Bottom of the lowest band, from local energies, in a rectangular lattice with plane group pm

A particle in the infinite continuum has H = −∇² + V, where

V = 0.8 C₁ + 0.5 C₂ − 0.8 C₃
C₁ = cos x
C₂ = cos y
C₃ = cos x sin y

The coordinates are the phases bᵢ·r of the cell's reciprocal basis, so ∇² = ∂x² + 2∂y², with energies in units of ħ²b₁²/2m. Reciprocal vectors G = (h, j) have integer entries, and |G|² = h² + 2j². Bound the least energy E₀, which is measured from V's mean.

Bounds and percentage ranges are rounded outwards (lower limits down, upper ones up). Percentages come from the printed numbers.

Term by term V ≥ −(0.8×1 + 0.5×1 + 0.8×1) = −2.1, and subdividing the cell proves V ≥ v = −1.75. To improve on E₀ ≥ −1.75, write H = (∇ + ∇S)†·(∇ + ∇S) + ε, with S real and periodic. Here ε = V + ∇²S − |∇S|² is the local energy of exp(−S). The first term is nonnegative and annihilates exp(−S), so min ε ≤ E₀ ≤ max ε (Barta).

Build S from C₁, C₂ and C₃. Each symmetrized wave C below has −∇²C = tC, so its coefficient in ∇Cᵢ·∇Cⱼ is that in CᵢCⱼ times (tᵢ + tⱼ − t)/2.

wave | t | size at most
C₁ | 1 | 1
C₂ | 2 | 1
C₃ | 3 | 1
C₄ = sin y | 2 | 1
C₅ = cos x cos y | 3 | 1
C₆ = cos 2x | 4 | 1
C₇ = cos 2x sin y | 6 | 1
C₈ = cos 2y | 8 | 1
C₉ = cos x sin 2y | 9 | 1
C₁₀ = cos 2x cos 2y | 12 | 1

C₁² = 1/2 + (1/2) C₆, so |∇C₁|² = 1/2 − (1/2) C₆
C₁C₂ = C₅, so ∇C₁·∇C₂ = 0
C₁C₃ = (1/2) C₄ + (1/2) C₇, so ∇C₁·∇C₃ = (1/2) C₄ − (1/2) C₇
C₂² = 1/2 + (1/2) C₈, so |∇C₂|² = 1 − C₈
C₂C₃ = (1/2) C₉, so ∇C₂·∇C₃ = −C₉
C₃² = 1/4 + (1/4) C₆ − (1/4) C₈ − (1/4) C₁₀, so |∇C₃|² = 3/4 + (1/4) C₆ + (1/4) C₈ + (3/4) C₁₀

For S = s₁C₁ + s₂C₂ + s₃C₃, ε has mean −0.5 s₁² − s₂² − 0.75 s₃², and its terms include C₁ times 0.8 − s₁, C₂ times 0.5 − 2 s₂ and C₃ times −0.8 − 3 s₃.

The coefficients 0.8, 0.25 and −4/15 would make ∇²S cancel V. Tuned for a term-by-term estimate, S = 0.24 C₁ + 0.25 C₂ − 0.26 C₃ gives
ε = −0.142 + 0.56 C₁ − 0.02 C₃ + 0.0624 C₄ + 0.0119 C₆ − 0.0624 C₇ + 0.0456 C₈ − 0.13 C₉ − 0.0507 C₁₀.
The waves add up to at most 0.9430 in size, so E₀ ≥ −1.085.

Tuned for the true minimum, S = 0.42 C₁ + 0.18 C₂ − 0.23 C₃ gives
ε = −0.160275 + 0.38 C₁ + 0.14 C₂ − 0.11 C₃ + 0.0966 C₄ + 0.074975 C₆ − 0.0966 C₇ + 0.019175 C₈ − 0.0828 C₉ − 0.039675 C₁₀.
At (π, π), ε ≈ −0.626, and subdivision proves −0.633 ≤ ε ≤ 0.56 everywhere.

Since min ε is concave in S, it can be maximized numerically, and then proved by subdivision. The listed waves join S in order of their terms' sizes in the last ε above. The shortfall is measured from the upper end of −0.3909 ≤ E₀ ≤ −0.3908, which Ritz's method and a Schur complement give in 475 fully symmetric functions (the ground state is positive, so it has that symmetry).

waves in S | rounded coefficients of C₁, C₂, C₃ | E₀ ≥ | relative shortfall | time
C₁, C₂ and C₃ | 0.42, 0.19, −0.24 | −0.632 | 62% | 57 ms
+ C₄, C₇ | 0.54, 0.20, −0.24 | −0.528 | 35% | 24 ms
+ C₆, C₉, C₁₀ | 0.63, 0.23, −0.21 | −0.450 | 15% | 39 ms
+ C₅, C₈ | 0.63, 0.22, −0.21 | −0.444 | 14% | 56 ms
+ 10 more from the previous row's ε | 0.67, 0.23, −0.24 | −0.416 | 6.4% | 75 ms
+ 20 more from the previous row's ε | 0.69, 0.22, −0.24 | −0.405 | 3.6% | 0.5 s

The dual of the first row minimizes the energy over densities subject only to the uncertainty relation ⟨−∇²⟩ ≥ (1/4) ⟨C₁⟩²/⟨1/2 − (1/2) C₆⟩ and those for other mixtures of C₁, C₂ and C₃. These means are uncertified:

mean of | relaxed density | ground state
C₁ | −0.67 | −0.58
C₂ | −0.31 | −0.23
C₃ | 0.31 | 0.17
−∇² | 0.31 | 0.32

Second-order perturbation theory gives −0.8²×(1/2)/1 − 0.5²×(1/2)/2 − 0.8²×(1/4)/3 ≈ −0.4358, which is provably too low, by 11% to 12% of |E₀|.